The best order of 8 unequal ions in a linear harmonic trap

8 classical particles move on the x axis: 2 of kind A (charge q = 1, trap energy 0.5x²), 5 of kind B (charge q = 2, trap energy x²) and 1 of kind C (charge q = 6, trap energy 3x²). A pair at distance r adds qq′/r. Find the order in the ground state, and enclose its energy E₀.

Bounds, including the cost of other orders, are rounded outwards (lower ones down, upper ones up), and the closest rival's energy down and its slack up. Percentages come from the printed bounds.

Clusters first. Write each trap energy as kx²/2. The k total 18, so Lagrange's identity bounds the trap energy below by Σ_pairs kk′r²/36, and each pair can be minimized alone.
pair | number | energy | best r | minimum
AA | 1 | (1/36)r² + 1/r | 2.621 | 0.5724
AB | 10 | (1/18)r² + 2/r | 2.621 | 1.1447
AC | 2 | (1/6)r² + 6/r | 2.621 | 3.4341
BB | 10 | (1/9)r² + 4/r | 2.621 | 2.2894
BC | 5 | (1/3)r² + 12/r | 2.621 | 6.8683
So E₀ ≥ 76.12. The sum of a triple's three such pair energies has the minimum (certified as below) ABA 3.120 (×5), ACA 7.768 (×1), ABB 5.031 (×20), ACB 12.061 (×10), BBB 7.663 (×10), BCB 17.179 (×10). Each pair lies in 6 triples, and dividing the total by 6 gives E₀ ≥ 82.16. The 70 clusters of 4, divided by 15, give 87.73. The 56 clusters of 5, divided by 20, give 92.02.

In a fixed order each pair energy is convex in x′ − x, so it lies above its tangent at trial positions, a constant force qq′/r². The particles then decouple. With G the net force on one from the others, minimizing kx²/2 − Gx gives E ≥ E_trial − Σ (kx − G)²/(2k) for that whole order. Take ABBBCBBA at −3.62, −2.68, −1.75, −0.89, 0.36, 1.66, 2.62, 3.57. For each later particle, a row gives the distance, the pair energy and the force on that particle.
A₁ | 0.94, 2.1277, 2.263 | 1.87, 1.0695, 0.572 | 2.73, 0.7326, 0.268 | 3.98, 1.5075, 0.379 | 5.28, 0.3788, 0.072 | 6.24, 0.3205, 0.051 | 7.19, 0.1391, 0.019
B₂ | 0.93, 4.3011, 4.625 | 1.79, 2.2346, 1.248 | 3.04, 3.9474, 1.298 | 4.34, 0.9217, 0.212 | 5.3, 0.7547, 0.142 | 6.25, 0.32, 0.051
B₃ | 0.86, 4.6512, 5.408 | 2.11, 5.6872, 2.695 | 3.41, 1.173, 0.344 | 4.37, 0.9153, 0.209 | 5.32, 0.3759, 0.071
B₄ | 1.25, 9.6, 7.68 | 2.55, 1.5686, 0.615 | 3.51, 1.1396, 0.325 | 4.46, 0.4484, 0.101
C₅ | 1.3, 9.2308, 7.101 | 2.26, 5.3097, 2.349 | 3.21, 1.8692, 0.582
B₆ | 0.96, 4.1667, 4.34 | 1.91, 1.0471, 0.548
B₇ | 0.95, 2.1053, 2.216
particle | G | kx | slack
A₁ | −3.624 | −3.62 | 8.0×10⁻⁶
B₂ | −5.313 | −5.36 | 0.00055
B₃ | −3.53 | −3.5 | 0.00023
B₄ | −1.797 | −1.78 | 7.2×10⁻⁵
C₅ | 2.02 | 2.16 | 0.0016
B₆ | 3.456 | 3.32 | 0.0046
B₇ | 5.2 | 5.24 | 0.00040
A₈ | 3.588 | 3.57 | 0.00016
The rows' pair energies sum to 6.2757 + 12.4795 + 12.8026 + 12.7566 + 16.4097 + 5.2138 + 2.1053, and the trap adds 33.9705. The minimum for ABBBCBBA is therefore in [102.0060, 102.0137].

trial for ABBBCBBA | lower | upper | gap/E₀
equal spacing 1 from −3.6, matched to the equilibrium | 80 | 104 | 24%
equilibrium rounded to 0.1 | 101.23 | 102.10 | 0.85%
equilibrium rounded to 0.01 | 102.0060 | 102.0137 | 0.0075%
equilibrium rounded to 0.001 | 102.012886 | 102.012984 | 9.6×10⁻⁵%
Measured from the final upper bound, the cluster bounds leave 25%, 19%, 14% and 9.8%.

The closest rival, AABBCBBB, taken at −3.68, −2.94, −2.15, −1.26, 0.01, 1.28, 2.19, 3.22, has the unbalanced forces 0.036, −0.078, 0.046, 0.025, −0.047, 0.14, −0.113, −0.009, so it can't go below its energy less its slack, 102.186 − 0.013 = 102.173. Certifying all 84 orders (up to reflection) at their equilibria, in interval arithmetic, took 0.2 s. The table has the lowest 14 and the highest two.
rank | order | spacings | E, at least
1 | ABBBCBBA | 0.94, 0.93, 0.86, 1.25, 1.31, 0.96, 0.95 | 102.012978
2 | AABBCBBB | 0.73, 0.79, 0.89, 1.27, 1.27, 0.90, 1.03 | 102.186
3 | ABBBCBAB | 0.94, 0.93, 0.86, 1.25, 1.30, 0.76, 0.83 | 102.350
4 | ABBCBBAB | 0.95, 0.96, 1.31, 1.25, 0.85, 0.73, 0.82 | 102.369
5 | ABABCBBB | 0.93, 0.74, 0.71, 1.26, 1.27, 0.90, 1.03 | 102.376
6 | ABBACBBB | 0.94, 0.93, 0.70, 1.06, 1.27, 0.90, 1.03 | 102.385
7 | ABBBCABB | 0.94, 0.93, 0.86, 1.25, 1.09, 0.74, 1.03 | 102.414
8 | AABCBBBB | 0.75, 0.82, 1.35, 1.24, 0.83, 0.87, 1.02 | 102.465
9 | ABBCABBB | 0.95, 0.95, 1.30, 1.05, 0.68, 0.87, 1.02 | 102.491
10 | ABBCBABB | 0.95, 0.96, 1.31, 1.24, 0.68, 0.70, 1.01 | 102.517
11 | AABBBCBB | 0.73, 0.78, 0.86, 0.83, 1.24, 1.37, 1.06 | 102.520
12 | ABACBBBB | 0.95, 0.78, 1.13, 1.23, 0.83, 0.87, 1.02 | 102.574
13 | ABBBBCBA | 0.93, 0.91, 0.83, 0.81, 1.23, 1.44, 0.98 | 102.645
14 | BABBCBAB | 0.82, 0.73, 0.85, 1.24, 1.30, 0.76, 0.83 | 102.707
83 | BBBBAABC | 1.00, 0.85, 0.78, 0.60, 0.47, 0.62, 1.26 | 106.56
84 | BBBAABBC | 1.00, 0.84, 0.62, 0.47, 0.60, 0.79, 1.28 | 106.57
The first equilibrium's energy is at most 102.012979. So 102.012978 ≤ E₀ ≤ 102.012979, and the ground state is ABBBCBBA. Any inequivalent order costs at least 0.17 more, about 0.17% of E₀.